Boundary terms in a cluster bound for the t–J model on the two-leg ladder at n = 2/3

Spin-½ electrons move on an infinite one-dimensional lattice with sites A and B in each cell, and the operators c are projected so that no site is doubly occupied. Each cell's bonds, with the far end's cell offset in brackets, are of two types:
  α (legs): A–A(1), B–B(1)
  β (rungs): A–B
Each site has three bonds.

  H = Σ_bonds [−t T_ij + J(S_i·S_j − (1/4) n_i n_j)],

with T_ij = Σ_σ (c†_iσ c_jσ + h.c.), n_i = n_i↑ + n_i↓ and S_i the spin at i. Here t = 1 and J = 0.4. There are n = 2/3 electrons per site, or 4/3 per cell, and e is the ground-state energy per site.

Take the cluster A0 B0 A1 B1 A2 B2, with sites numbered 1 to 6 in that order. Sites are named by position, so B1 is site B of cell 1. Which equalities between the means of equivalent operators raise its lower bound on e most, starting from equal weights?

Bounds are rounded outwards (lower ones down, upper ones up). Gaps and percentages come from the printed numbers.

Averaging a ground state over the lattice's symmetries keeps its energy and gives equivalent terms equal means. All sites are equivalent. So if a cluster operator h has the same total coefficient, for each type of term, as one cell of H − μ Σ n_i, then 2e − (4/3)μ = ⟨h⟩, which is at least the lowest level λ of h over all sectors of particle number and Sᶻ. Each bound has its own best μ, and a cluster's means refer to a mixture of the lowest states of h with the right density. The cluster has the bonds α 13 24 35 46, β 12 34 56. Equal weights give
  h = −0.5(T_13 + T_24 + T_35 + T_46) − (1/3)(T_12 + T_34 + T_56) + 0.2(S_1·S_3 + S_2·S_4 + S_3·S_5 + S_4·S_6) − 0.05(n_1 n_3 + n_2 n_4 + n_3 n_5 + n_4 n_6) + (2/15)(S_1·S_2 + S_3·S_4 + S_5·S_6) − (1/30)(n_1 n_2 + n_3 n_4 + n_5 n_6) − μ[(1/3)(n_1 + n_2 + n_3 + n_4 + n_5 + n_6)],
and e ≥ −0.9219 at μ ≈ 0.20. The largest sector has 90 states. Some of the means that should agree are (uncertified)
  T_12 0.256, T_34 0.461;
  S_1·S_2 −0.383, S_3·S_4 −0.086;
  n_1 n_2 0.536, n_3 n_4 0.234;
  n_1 0.738, n_3 0.524.

Upper bounds come from trial states. Uncorrelated sites, filled at random, have energy −1/15. A Fermi sea with one fixed spin direction on each site (a net spin of 0.33 per site) gives e ≤ −0.6460. Matrix-product states of bond dimension 16, 40 and 100 give e ≤ −0.7808, −0.7914 and −0.7947. A gap is the distance from a lower bound to −0.7947, relative to the energy −1/15 + 0.7947 ≈ 0.7280 gained over the uncorrelated sites.

If operators F and G are equivalent in the lattice, a multiple of F − G may be added to h, and the best one forces ⟨F⟩ = ⟨G⟩. Below, operators are averaged over the permutations generated by (1 2)(3 4)(5 6) and (1 5)(2 6). We write S_ij = ½ c†_i σ c_j + h.c. (σ being the Pauli matrices). For the five types of operator whose means disagree most, among simple ones on up to three orbitals, imposing just the most violated relation gives
  n_1 n_2 − n_3 n_4, with mean 0.302: e ≥ −0.9048;
  S_3·S_4 − S_1·S_2, with mean 0.297: e ≥ −0.9016;
  S_3·S_24 − S_1·S_24, with mean 0.218: e ≥ −0.8901;
  n_1 − n_3, with mean 0.214: e ≥ −0.9014;
  T_34 − T_12, with mean 0.205: e ≥ −0.9146.
Each step below makes such trials and keeps the best, reoptimizing all coefficients. An arrow is a translation, and ~ another symmetry.
step | F | G | their sites | ⟨F⟩, ⟨G⟩ before | both after | lower bound | its rise as a share of the starting gap
1 | S_3·S_24 | S_1·S_24 | A1 B0 B1 ~ A0 B0 B1 | −0.113, −0.331 | −0.071 | −0.8901 | 25%
2 | n_1 T_24 | n_3 T_24 | A0 B0 B1 ~ A1 B0 B1 | 0.445, 0.385 | 0.403 | −0.8864 | 2.9%
3 | n_3 T_14 | n_1 T_23 | A1 A0 B1 ~ A0 B0 A1 | 0.059, 0.028 | 0.045 | −0.8807 | 4.5%
4 | n_3 S_1·S_2 | n_1 S_3·S_4 | A1 A0 B0 ~ A0 A1 B1 | 0.00001, −0.023 | −0.059 | −0.8799 | 0.6%
5 | n_1 | n_3 | A0 → A1 | 0.676, 0.648 | 0.667 | −0.8789 | 0.8%
6 | S_1·S_34 | S_3·S_12 | A0 A1 B1 ~ A1 A0 B0 | −0.098, −0.117 | −0.107 | −0.8758 | 2.4%
7 | S_1·S_23 | S_3·S_14 | A0 B0 A1 ~ A1 A0 B1 | −0.129, −0.144 | −0.138 | −0.8755 | 0.2%
8 | n_3 T_12 | n_1 T_34 | A1 A0 B0 ~ A0 A1 B1 | 0.327, 0.307 | 0.302 | −0.8727 | 2.2%
9 | n_1 S_2·S_4 | n_3 S_2·S_4 | A0 B0 B1 ~ A1 B0 B1 | −0.044, −0.048 | −0.053 | −0.8722 | 0.4%

At step 3 the largest mismatch, 0.054 between S_1·S_2 and S_3·S_4, would have gained 0.0020, against 0.0057 for the one kept. Steps 1, 2, 3, 4, 6, 7, 8 and 9 bring in operators that h did not contain. Rounded to three decimals, the final certificate, at μ = 0.686, adds to h
  0.507(S_3·S_24 − S_1·S_24) − 0.557(n_1 T_24 − n_3 T_24) + 0.019(n_3 T_14 − n_1 T_23) + 0.169(n_3 S_1·S_2 − n_1 S_3·S_4) + 1.37(n_1 − n_3) + 0.308(S_1·S_34 − S_3·S_12) + 0.895(S_1·S_23 − S_3·S_14) + 0.656(n_3 T_12 − n_1 T_34) + 0.575(n_1 S_2·S_4 − n_3 S_2·S_4).
With 0, 1, 2, … electrons the lowest levels are about 0.00, −1.61, −2.59, −2.652, −2.659, −2.54, −2.24. The proved minimum gives e ≥ [−2.6590 + 0.686 × 4/3]/2 ≥ −0.8722.

Optimizing the weights of H's terms imposes 4 relations and gives −0.8876. Whole families add to that:
family | more relations | lower bound | share of that gap closed
+ S_k·S_ij | 3 | −0.8729 | 16%
+ n_k S_i·S_j | 3 | −0.8752 | 13%
+ n_k T_ij | 3 | −0.8825 | 5.5%
+ the families on up to three orbitals together | 10 | −0.8717 | 17%
The single families' largest mismatches at the optimized weights are S_3·S_24 −0.070 against S_1·S_24 −0.100; n_1 S_2·S_3 0.026 against n_3 S_1·S_4 −0.002; n_3 T_14 0.058 against n_1 T_23 0.043.
The family n_k n_i n_j, with one relation, gains next to nothing alone and has no row. The last row took 0.1 s from a warm start, and the nine chosen relations reach 99.0% of its gain over their starting point.

The gap 0.0770 of the best bound splits among the terms of H by the difference of their uncertified means:
term | coefficient per site | mean in the bound | in the best trial state | part of the gap
T_ij on α bonds | −1 | 0.545 | 0.457 | 0.088
S_i·S_j on α bonds | 0.4 | −0.125 | −0.092 | 0.013
n_i n_j on α bonds | −0.1 | 0.379 | 0.395 | −0.002
T_ij on β bonds | −0.5 | 0.416 | 0.409 | 0.004
S_i·S_j on β bonds | 0.2 | −0.055 | −0.181 | −0.025
n_i n_j on β bonds | −0.05 | 0.400 | 0.414 | −0.001

Result: −0.8717 ≤ e ≤ −0.7947, a gap of 11%. The lower bound comes from adding the families on up to three orbitals together, by a separate certificate that is not shown. The best mean-field energy found, −0.6460, is too high by 0.1487 to 0.2257.